Is there a bond in the 2pσ state of LiHe⁴⁺?

An electron in ℝ³ has H = −½Δ − 3/r_A − 2/r_B in atomic units, with A and B fixed R apart. In ξ = (r_A+r_B)/R and η = (r_B−r_A)/R, the level that becomes 2p in the united atom, 2pσ, has axial angular momentum m = 0, no node in ξ and one node in η. With its energy E(R), does W = E + 6/R have a well, or dip under its limit at infinite R?

Bounds are rounded outwards (lower ones down, upper ones up), with distances after "good to" rounded up. The percentage and the limit on t come from the printed numbers, and are rounded down.

1sσ and 2pσ never cross, so at large R they end at −9/2 (n = 1 on A) and −2 (n = 1 on B), 2pσ with parabolic numbers n₁ = 0, n₂ = 0. There W ≈ −2 + 3/R (uncertified), which repels at long range through the charges 3 and 1 of the fragments.

With E = −2p²/R², 2r_Ar_B(H−E) is the sum of X = −∂(ξ²−1)∂ + p²(ξ²−1) − 5Rξ on ξ > 1 and Y = −∂(1−η²)∂ + p²(1−η²) − Rη on |η| < 1. X's lowest eigenvalue α and Y's second β grow with p and cancel at the level, so 2pσ lies above a trial energy exactly when α + β > 0 there. On Laguerre and Legendre series, X and Y are diagonal plus a sum of squares. Dropping the squares beyond a cut gives exact floors under α and β, and zeroing the coefficients beyond it gives ceilings. At R = 15, cuts at N Laguerre and L Legendre terms give:
N | L | W ≥ | W ≤ | above −2?
2 | 3 | −13.107 | −0.658 | undecided
2 | 5 | −7.666 | −1.248 | undecided
2 | 7 | −3.493 | −1.620 | undecided
2 | 9 | −2.062 | −1.765 | undecided
2 | 11 | −1.825 | −1.796 | yes
2 | 13 | −1.802 | −1.799 | yes

By the virial theorem the product RE falls as R grows, with slope −⟨−½Δ⟩. So a floor under E at R keeps W ≥ −2 inwards as far as (RE + 6)/(−2). From R = 15:
E(15) ≥ −2.21, so RW ≥ 15×(−2.21) + 6 = −27.15, good to 13.6.
E(13.6) ≥ −2.23, so RW ≥ 13.6×(−2.23) + 6 = −24.328, good to 12.2.
E(12.2) ≥ −2.25, so RW ≥ 12.2×(−2.25) + 6 = −21.45, good to 10.8.
E(10.8) ≥ −2.28, so RW ≥ 10.8×(−2.28) + 6 = −18.624, good to 9.4.
E(9.4) ≥ −2.32, so RW ≥ 9.4×(−2.32) + 6 = −15.808, good to 8.
E(8) ≥ −2.38, so RW ≥ 8×(−2.38) + 6 = −13.04, good to 6.6.
E(6.6) ≥ −2.46, so RW ≥ 6.6×(−2.46) + 6 = −10.236, good to 5.2.
E(5.2) ≥ −2.58, so RW ≥ 5.2×(−2.58) + 6 = −7.416, good to 3.8.
E(3.8) ≥ −2.8, so RW ≥ 3.8×(−2.8) + 6 = −4.64, good to 2.4.
E(2.4) ≥ −3.29, so RW ≥ 2.4×(−3.29) + 6 = −1.896, good to 1.
E(1) ≥ −4.1, so RW ≥ 1×(−4.1) + 6 = 1.9, which isn't negative.
These 11 steps (50 ms) prove W ≥ −2 for all R ≤ 15. They exclude neither a well above −2 nor one beyond 15. The 3/R alone would allow steps of 3/2 ≈ 1.5; the first is 1.4, and the shortest but the last 1.4.

At R = 15, E ≤ −2.2000 lies at least 0.2 under −2, which is at least 50% of the repulsion 6/15. Multiplying both charges by t and dividing R by t multiplies E by t² and the repulsion by t³, so 2pσ would dip under its limit for t < 0.5.